CO₂²¹⁺ as an isosceles triangle: a two-sided bound from Temple's inequality, with the next level bounded by Sturmians

An electron moves around these fixed nuclei, with positions (x, y, z) in bohr:
  1: charge 6 at (−0.12, 0.04, 0)
  2: charge 8 at (−0.02, −0.05, 0)
  3: charge 8 at (0.08, 0.04, 0)
E is the ground-state energy. In atomic units, without the constant repulsion between the nuclei, H = −∇²/2 + V, where V is the sum over the nuclei of −(charge)/(distance from the nucleus). Write Δ for ∇².
A variational calculation with many Gaussians gives E ≈ −130.03 (computed). It guides the search, but the proof does not rely on it. The task is to bound E from both sides, without a basis set. Proved bounds are rounded outwards at each step, and the window comes from the printed bounds.

Let E₁ be the next level among states that are even in z, as the lowest one is. On these states (H − E)(H − E₁) ≥ 0, as no level lies between. For a trial state with mean ⟨H⟩ < E₁ and variance σ² = ⟨H²⟩ − ⟨H⟩², that gives
  ⟨H⟩ − σ²/(E₁ − ⟨H⟩) ≤ E ≤ ⟨H⟩ (Temple's inequality).
E₁ may be replaced by a proved lower bound that is still above ⟨H⟩, but not by a variational estimate, which is too high. So first bound E₁ from below.

Let T = (k² − ∇²)/2. By the Birman–Schwinger principle, H has as many levels below −k²/2 as −kT⁻¹V has eigenvalues above k. For one nucleus of charge Z, that operator's eigenvalues are Z/n, and its eigenfunctions are the Sturmians of shell n, which are hydrogen-like orbitals that all have the exponent k. Keep the shells n ≤ N on each nucleus, and raise its other eigenvalues to Z/(N + 1). In the inner product ⟨f|T|g⟩, that gives
  −kT⁻¹V ≤ C + F,
where the number C is the sum of Z/(N + 1) over the nuclei, and F is the sum of Z(1/n − 1/(N + 1)) times the projection on each shell that is kept. F has finite rank, so its eigenvalues are those of a small matrix of the Sturmians' overlaps. These are polynomials times exponentials, such as (1 + kR) exp(−kR) for two 1s Sturmians a distance R apart. If C plus F's second largest eigenvalue on these states is at most k, then E₁ ≥ −k²/2. Each step tries one more shell on each group of nuclei, up to N = 3, and keeps the best if it gains enough. Here are the smallest such k, rounded up, as shells are added, where N is listed for the groups of nuclei {1}, {2} and {3}:
  N | size of the matrix | C | k | F's two largest eigenvalues | −k²/2, rounded down
  1, 1, 1 | 3 | 11.000 | 13.7 | 6.609, 2.657 | −94
  2, 1, 1 | 6 | 10.000 | 13.3 | 7.502, 3.221 | −89
  1, 2, 1 | 6 | 9.667 | 13.1 | 8.013, 3.396 | −86 (kept)
  1, 1, 2 | 6 | 9.667 | 13.3 | 7.878, 3.620 | −89
  2, 2, 1 | 9 | 8.667 | 12.6 | 8.987, 3.920 | −80 (kept)
  1, 3, 1 | 12 | 9.000 | 13 | 8.682, 3.968 | −85
  1, 2, 2 | 9 | 8.333 | 12.7 | 9.313, 4.301 | −81
  3, 2, 1 | 15 | 8.167 | 12.6 | 9.448, 4.362 | −80
  2, 3, 1 | 15 | 8.000 | 12.5 | 9.666, 4.486 | −79
  2, 2, 2 | 12 | 7.333 | 12.1 | 10.351, 4.694 | −74 (kept)
One more step, not shown, raises the bound by less than 5% of its distance from the computed E, so it is not kept. At k = 12.1, the condition was verified in interval arithmetic, which proves E₁ ≥ −74.

Terms that are alike share a coefficient, and are written as sums:
  Σ is over all the nuclei
  Σ_B is over nucleus 2
  Σ_C is over nucleus 3
  Σ_K is over the pair (1, 2), 0.13 apart
  Σ_L is over the pair (2, 3), 0.13 apart
  Σ_M is over the pair (1, 3), 0.20 apart
Inside a sum, a is the electron's distance from the first nucleus and b from the second. So |∇a| = 1 and Δa = 2/a, and c = ∇a·∇b is the cosine of the angle between the directions to the two nuclei. Also r² = x² + y² + z².

Now take ψ = P, with P a combination of Slater-like functions, so that Hψ = VP − ΔP/2. The variance is the mean square of Hψ/ψ − ⟨H⟩, the deviation of the local energy. The tables of regions show where that is large, but do not steer the search. Each round scans a fixed list of functions, with exponents and constants sized from the variational calculation, skipping any that are nearly combinations of those in use. Of the candidates that do not raise ⟨H⟩ too far, it keeps the one that gives the least σ². The others shown are sampled afterwards, favouring a low σ² or ⟨H⟩ but leaving out near-ties with the one kept. These rounds are only computed, and the last state is then treated rigorously.

Using the computed E, draw an exponent at random near 0.9√(−2E), and round it. Start with equal orbitals on all the nuclei, P = Σ(exp(−15a)).
Then ⟨H⟩ ≈ −125 and σ² ≈ 4300. Temple's correction is about 4300/51 ≈ 84.

Round 1. The variance comes from these regions:
  region | probability | share of σ² | mean deviation there
  within 0.05 of nucleus 1 | 6% | 51% | 120
  within 0.05 of nucleus 2 | 7% | 13% | 27
  within 0.05 of nucleus 3 | 5% | 22% | 70
  in between | 78% | 14% | −15
  over 0.2 from every nucleus | 4% | under 0.5% | −7
Some of the candidates have these Laplacians:
  f = x² exp(−15√(0.01 + r²))/(0.01 + r²), Δf = (2/(0.01 + r²) − 105x²/((0.01 + r²)√(0.01 + r²)) − 14x²/(0.01 + r²)² + 225r²x²/(0.01 + r²)² + 75r²x²/((0.01 + r²)²√(0.01 + r²)) + 8r²x²/(0.01 + r²)³) exp(−15√(0.01 + r²)).
  f = exp(−20√(0.03 + r²)), Δf = (400r²/(0.03 + r²) + 20r²/((0.03 + r²)√(0.03 + r²)) − 60/√(0.03 + r²)) exp(−20√(0.03 + r²)).
  f = Σ_K(exp(−12a − 3b)), Δf = Σ_K((−24/a − 6/b + 153 + 72c) exp(−12a − 3b)).
  f = Σ_M((a − b) exp(−15a)), Δf = Σ_M((2/a − 2/b − 60 + 30b/a + 225a − 225b + 30c) exp(−15a)).
  f = exp(−15√(0.01 + r²)), Δf = (225r²/(0.01 + r²) + 15r²/((0.01 + r²)√(0.01 + r²)) − 45/√(0.01 + r²)) exp(−15√(0.01 + r²)).
  f = Σ_K((a − b) exp(−15a)), Δf = Σ_K((2/a − 2/b − 60 + 30b/a + 225a − 225b + 30c) exp(−15a)).
With the coefficients that minimize σ² for each of the 90 candidates, the results include:
  function | its coefficient | ⟨H⟩ | σ²
  x² exp(−15√(0.01 + r²))/(0.01 + r²) | 2.8 | −121.90 | 3700
  exp(−20√(0.03 + r²)) | 34 | −129.50 | 368
  Σ_K(exp(−12a − 3b)) | no gain (meaning under about 1%)
  Σ_M((a − b) exp(−15a)) | 2.9 | −128.22 | 2020
  exp(−15√(0.01 + r²)) | 5.1 | −129.61 | 340
  Σ_K((a − b) exp(−15a)) | 3.8 | −128.09 | 1970
Keep exp(−15√(0.01 + r²)). Rounded, P = Σ(exp(−15a)) + 5 exp(−15√(0.01 + r²)).
Then ⟨H⟩ ≈ −129.6 and σ² ≈ 340. Temple's correction is about 340/56 ≈ 6.1.

Round 2. The variance comes from these regions:
  region | probability | share of σ² | mean deviation there
  within 0.05 of nucleus 1 | 3% | 56% | 36
  within 0.05 of nucleus 2 | 6% | 26% | −24
  within 0.05 of nucleus 3 | 5% | 5% | −16
  in between | 81% | 13% | 1
  over 0.2 from every nucleus | 5% | under 0.5% | 2.3
Some of the candidates have these Laplacians:
  f = Σ_K((a − b)² exp(−7.5a − 7.5b)), Δf = Σ_K((4(a − b)/a − 15(a − b)²/a − 4(a − b)/b − 15(a − b)²/b + 4(1 − c) + 112.5(1 + c)(a − b)²) exp(−7.5a − 7.5b)).
  f = Σ_L(b² exp(−15a)), Δf = Σ_L((6 − 30b²/a + 225b² − 60bc) exp(−15a)).
  f = Σ_K((a² − b²) exp(−20a)), Δf = Σ_K((−120a + 40b²/a + 400a² − 400b² + 80bc) exp(−20a)).
With the coefficients that minimize σ² for each of the 89 candidates, the results include:
  function | its coefficient | ⟨H⟩ | σ²
  Σ_K((a − b) exp(−15a)) | 2.8 | −129.98 | 53.8
  Σ_K((a − b)² exp(−7.5a − 7.5b)) | −20 | −129.62 | 293
  Σ_L(b² exp(−15a)) | 15 | −129.28 | 253
  Σ_M((a − b) exp(−15a)) | 2.1 | −129.91 | 68.0
  Σ_K((a² − b²) exp(−20a)) | 18 | −129.91 | 109
Keep Σ_K((a − b) exp(−15a)). Rounded, P = Σ(exp(−15a)) + 3.4 exp(−15√(0.01 + r²)) + 2.8 Σ_K((a − b) exp(−15a)).
Then ⟨H⟩ ≈ −129.98 and σ² ≈ 54. Temple's correction is about 54/56 ≈ 0.96.

Round 3. The variance comes from these regions:
  region | probability | share of σ² | mean deviation there
  within 0.05 of nucleus 1 | 3% | 3% | 3
  within 0.05 of nucleus 2 | 7% | 20% | −9
  within 0.05 of nucleus 3 | 5% | 49% | within ±0.5
  in between | 80% | 27% | 0.6
  over 0.2 from every nucleus | 5% | 1% | 2.1
Some of the candidates have these Laplacians:
  f = Σ_C(exp(−40a)), Δf = Σ_C((1600 − 80/a) exp(−40a)).
  f = y exp(−20√(0.01 + r²)), Δf = (400r²y/(0.01 + r²) + 20r²y/((0.01 + r²)√(0.01 + r²)) − 100y/√(0.01 + r²)) exp(−20√(0.01 + r²)).
  f = Σ_K(a exp(−15b)), Δf = Σ_K((2/a − 30a/b + 225a − 30c) exp(−15b)).
  f = Σ_L((b² − a²) exp(−40b)), Δf = Σ_L((80a²/b − 240b − 1600a² + 160ac + 1600b²) exp(−40b)).
  f = Σ_M((a + b)² exp(−7.5a − 7.5b)), Δf = Σ_M((4(a + b)/a − 15(a + b)²/a + 4(a + b)/b − 15(a + b)²/b + 4(1 + c) − 60(1 + c)(a + b) + 112.5(1 + c)(a + b)²) exp(−7.5a − 7.5b)).
With the coefficients that minimize σ² for each of the 88 candidates, the results include:
  function | its coefficient | ⟨H⟩ | σ²
  Σ_C(exp(−40a)) | −0.075 | −129.99 | 29.7
  y exp(−20√(0.01 + r²)) | no gain
  Σ_K(a exp(−15b)) | 0.86 | −129.98 | 42.4
  Σ_L((b² − a²) exp(−40b)) | 4.6 | −130.00 | 21.8
  Σ_M((a + b)² exp(−7.5a − 7.5b)) | no gain
Keep Σ_L((b² − a²) exp(−40b)). Rounded, P = Σ(exp(−15a)) + 3 exp(−15√(0.01 + r²)) + 2.9 Σ_K((a − b) exp(−15a)) + 4.6 Σ_L((b² − a²) exp(−40b)).
Then ⟨H⟩ ≈ −130.00 and σ² ≈ 22. Temple's correction is about 22/56 ≈ 0.39.

Round 4. The variance comes from these regions:
  region | probability | share of σ² | mean deviation there
  within 0.05 of nucleus 1 | 3% | 13% | 5
  within 0.05 of nucleus 2 | 7% | 23% | −6
  within 0.05 of nucleus 3 | 5% | 12% | −3
  in between | 80% | 51% | 0.4
  over 0.2 from every nucleus | 5% | 1% | 1.8
Some of the candidates have these Laplacians:
  f = Σ_L(a exp(−15b)), Δf = Σ_L((2/a − 30a/b + 225a − 30c) exp(−15b)).
  f = Σ_M(ab exp(−10a − 10b)), Δf = Σ_M((2a/b + 2b/a − 20a(2 + c) − 20b(2 + c) + 2c + 200ab(1 + c)) exp(−10a − 10b)).
  f = Σ_L(exp(−7.5a − 7.5b)), Δf = Σ_L((−15/a − 15/b + 112.5(1 + c)) exp(−7.5a − 7.5b)).
  f = Σ_K(exp(−15a)/(0.3 + b)), Δf = Σ_K((−30/(a(0.3 + b)) + 225/(0.3 + b) − 2/(b(0.3 + b)²) + 30c/(0.3 + b)² + 2/(0.3 + b)³) exp(−15a)).
  f = Σ_L(exp(−15a)/(0.1 + b)), Δf = Σ_L((−30/(a(0.1 + b)) + 225/(0.1 + b) − 2/(b(0.1 + b)²) + 30c/(0.1 + b)² + 2/(0.1 + b)³) exp(−15a)).
  f = Σ_K(b exp(−15a)), Δf = Σ_K((2/b − 30b/a + 225b − 30c) exp(−15a)).
With the coefficients that minimize σ² for each of the 87 candidates, the results include:
  function | its coefficient | ⟨H⟩ | σ²
  Σ_L(a exp(−15b)) | −0.37 | −130.00 | 20.3
  Σ_M(ab exp(−10a − 10b)) | no gain
  Σ_L(exp(−7.5a − 7.5b)) | 0.45 | −129.99 | 15.5
  Σ_K(a exp(−15b)) | 0.23 | −130.00 | 21.0
  Σ_K(exp(−15a)/(0.3 + b)) | −0.043 | −130.00 | 18.8
  Σ_L(exp(−15a)/(0.1 + b)) | 0.016 | −130.01 | 19.7
  Σ_K(b exp(−15a)) | 0.23 | −129.99 | 21.5
Keep Σ_L(exp(−7.5a − 7.5b)). Rounded, P = Σ(exp(−15a)) + 2.8 exp(−15√(0.01 + r²)) + 2.8 Σ_K((a − b) exp(−15a)) + 5 Σ_L((b² − a²) exp(−40b)) + 0.45 Σ_L(exp(−7.5a − 7.5b)).
Then ⟨H⟩ ≈ −130.00 and σ² ≈ 16. Temple's correction is about 16/56 ≈ 0.29.

Round 5. The variance comes from these regions:
  region | probability | share of σ² | mean deviation there
  within 0.05 of nucleus 1 | 3% | 11% | 3
  within 0.05 of nucleus 2 | 7% | 21% | −3
  within 0.05 of nucleus 3 | 5% | 10% | 2
  in between | 80% | 57% | within ±0.05
  over 0.2 from every nucleus | 5% | 1% | 1.5
Some of the candidates have these Laplacians:
  f = Σ_M(a² exp(−15b)), Δf = Σ_M((6 − 30a²/b + 225a² − 60ac) exp(−15b)).
  f = Σ_L((a + b) exp(−7.5a − 7.5b)), Δf = Σ_L((2/a − 15(a + b)/a + 2/b − 15(a + b)/b − 30(1 + c) + 112.5(1 + c)(a + b)) exp(−7.5a − 7.5b)).
  f = Σ_B(a exp(−20a)), Δf = Σ_B((2/a − 80 + 400a) exp(−20a)).
  f = Σ_L(exp(−15b)/(0.3 + a)), Δf = Σ_L((−30/(b(0.3 + a)) + 225/(0.3 + a) − 2/(a(0.3 + a)²) + 30c/(0.3 + a)² + 2/(0.3 + a)³) exp(−15b)).
With the coefficients that minimize σ² for each of the 86 candidates, the results include:
  function | its coefficient | ⟨H⟩ | σ²
  Σ_M(a² exp(−15b)) | −0.90 | −130.01 | 14.5
  Σ_L((a + b) exp(−7.5a − 7.5b)) | 0.29 | −129.98 | 15.2
  Σ_B(a exp(−20a)) | 0.74 | −129.99 | 14.1
  Σ_L(exp(−15b)/(0.3 + a)) | −0.018 | −130.00 | 15.1
  exp(−20√(0.03 + r²)) | 5.9 | −129.99 | 13.5
Keep exp(−20√(0.03 + r²)). Rounded, P = Σ(exp(−15a)) + 2 exp(−15√(0.01 + r²)) + 2.8 Σ_K((a − b) exp(−15a)) + 4 Σ_L((b² − a²) exp(−40b)) + 0.5 Σ_L(exp(−7.5a − 7.5b)) + 6 exp(−20√(0.03 + r²)).
Then ⟨H⟩ ≈ −129.99 and σ² ≈ 14. Temple's correction is about 14/56 ≈ 0.25.
One more round still finds a gain, but only five rounds were planned, so stop here.

For the last state kept, integration with interval arithmetic on boxes, with separate bounds at the nuclei and far away, gives −130.015 ≤ ⟨H⟩ ≤ −129.973 and σ² ≤ 14.0. Temple's correction is at most 14.0/55.9 ≤ 0.251, which proves −130.266 ≤ E ≤ −129.973, a window of 0.29.